Thermal correlation of the spin-½ XY ferromagnet on the chain at T = 6

The infinite chain has a site at each integer. Bonds join sites that differ by 1. Each site has Pauli matrices X, Y, Z, and H is the sum of −XᵢXⱼ − YᵢYⱼ over bonds. Bound ⟨X₁X₂⟩, where spin 1 is on the site at 0 and spin 2 is on the site at 1, in any equilibrium state at temperature T = 6 that has all of H's symmetries.

Bounds are rounded outwards (lower ones down, upper ones up), unless marked "about". Gaps come from the printed numbers.

In equilibrium no local operator a can lower the free energy, which gives the energy–entropy balance ⟨a†[H,a]⟩/T ≥ ⟨a†a⟩ ln(⟨a†a⟩/⟨aa†⟩). The right side is convex, and so at least its tangent (1 + t)⟨a†a⟩ − c⟨aa†⟩ whenever c ≥ eᵗ.

Let spins 3 and 4 be those at positions −1 and 2. Then [H, X₁] = 2iZ₁Y₂ + 2iZ₁Y₃ and [H, Z₁] = 2iY₁X₂ + 2iY₁X₃ − 2iX₁Y₂ − 2iX₁Y₃, and so on. Symmetry, with complex conjugation, reduces the averages needed below to m₁ = ⟨X₁X₂⟩, m₂ = ⟨Z₁Z₂⟩ and m₃ = ⟨X₂X₃⟩. Each inequality is scaled to whole numbers.

For a lower bound:
a = X₁X₂ + Y₁Y₂ − Z₁Z₂ has ⟨a†a⟩ = 3 + 4m₁ − 2m₂, ⟨aa†⟩ = 3 + 4m₁ − 2m₂ and ⟨a†[H,a]⟩ = 16m₁ + 16m₃, and with t = 0, c = 1 gives m₁ + m₃ ≥ 0.
a = X₂ + X₁ − iY₁Z₂ − iZ₁Y₂ has ⟨a†a⟩ = 4 + 4m₂, ⟨aa†⟩ = 4 + 8m₁ − 4m₂ and ⟨a†[H,a]⟩ = −8 + 16m₁ − 8m₂, and with t = −1/4, c = 11/14 gives −25 + 188m₁ − 157m₂ ≥ 0.
a = Z₂ − iX₁Y₂ + iY₁X₂ − Z₁ has ⟨a†a⟩ = 4 − 8m₁ − 4m₂, ⟨aa†⟩ = 4 + 8m₁ − 4m₂ and ⟨a†[H,a]⟩ = −16 + 48m₁ + 16m₂ − 16m₃, and with t = −1/2, c = 5/8 gives −13 + 102m₁ + 13m₂ − 16m₃ ≥ 0.
Added with weights 172, 1, 11, these make −168 + 1482m₁ − 14m₂ − 4m₃ ≥ 0. As no m exceeds 1 in size, m₁ ≥ 25/247, about 0.101.

For an upper bound:
a = X₁X₂ + Y₁Y₂ + Z₁Z₂ has ⟨a†a⟩ = 3 − 4m₁ − 2m₂, ⟨aa†⟩ = 3 − 4m₁ − 2m₂ and ⟨a†[H,a]⟩ = 16m₁ − 16m₃, and with t = 0, c = 1 gives m₁ − m₃ ≥ 0.
a = X₂ + X₁ + iY₁Z₂ + iZ₁Y₂ has ⟨a†a⟩ = 4 + 8m₁ − 4m₂, ⟨aa†⟩ = 4 + 4m₂ and ⟨a†[H,a]⟩ = 8 + 32m₁ − 8m₂ + 16m₃, and with t = 1/2, c = 5/3 gives 3 − 10m₁ + 17m₂ + 4m₃ ≥ 0.
a = Z₂ + iX₁Y₂ − iY₁X₂ − Z₁ has ⟨a†a⟩ = 4 + 8m₁ − 4m₂, ⟨aa†⟩ = 4 − 8m₁ − 4m₂ and ⟨a†[H,a]⟩ = 16 + 48m₁ − 16m₂ + 16m₃, and with t = 1, c = 11/4 gives 17 − 90m₁ − 17m₂ + 8m₃ ≥ 0.
Added with weights 11, 1, 1, these make 20 − 89m₁ + m₃ ≥ 0. As no m exceeds 1 in size, m₁ ≤ 21/89, about 0.236.

Imposing this for every a on k connected sites, at 12 equally spaced t up to ±0.6875, with stationarity and positive density matrices on k + 1 sites, is a semidefinite program. Gaps are relative to a 14-site cluster's uncertified 0.16.
k | shapes of k sites | unknown averages | m₁ ≥ | m₁ ≤ | gap | time
1 | 1 | 2 | −0.002 | 1.000 | 626% | 0.3 s
2 | 1 | 4 | 0.117 | 0.225 | 68% | 0.1 s
3 | 1 | 15 | 0.141 | 0.191 | 31% | 0.4 s
4 | 1 | 37 | 0.149 | 0.177 | 18% | 6 s

At k = 4, the range is [−0.667, 0.667] without the balance inequalities, [0.149, 0.282] with only the negative t, [0.120, 0.177] with only the positive t, and [0.148, 0.180] with four t up to ±0.5625. Leaving out stationarity changes neither end by as much as 0.001. At other temperatures, with the t spaced to suit, it is [0.041, 0.043] at T = 24, [0.080, 0.085] at T = 12, [0.259, 0.352] at T = 3 and [0.372, 0.583] at T = 3/2.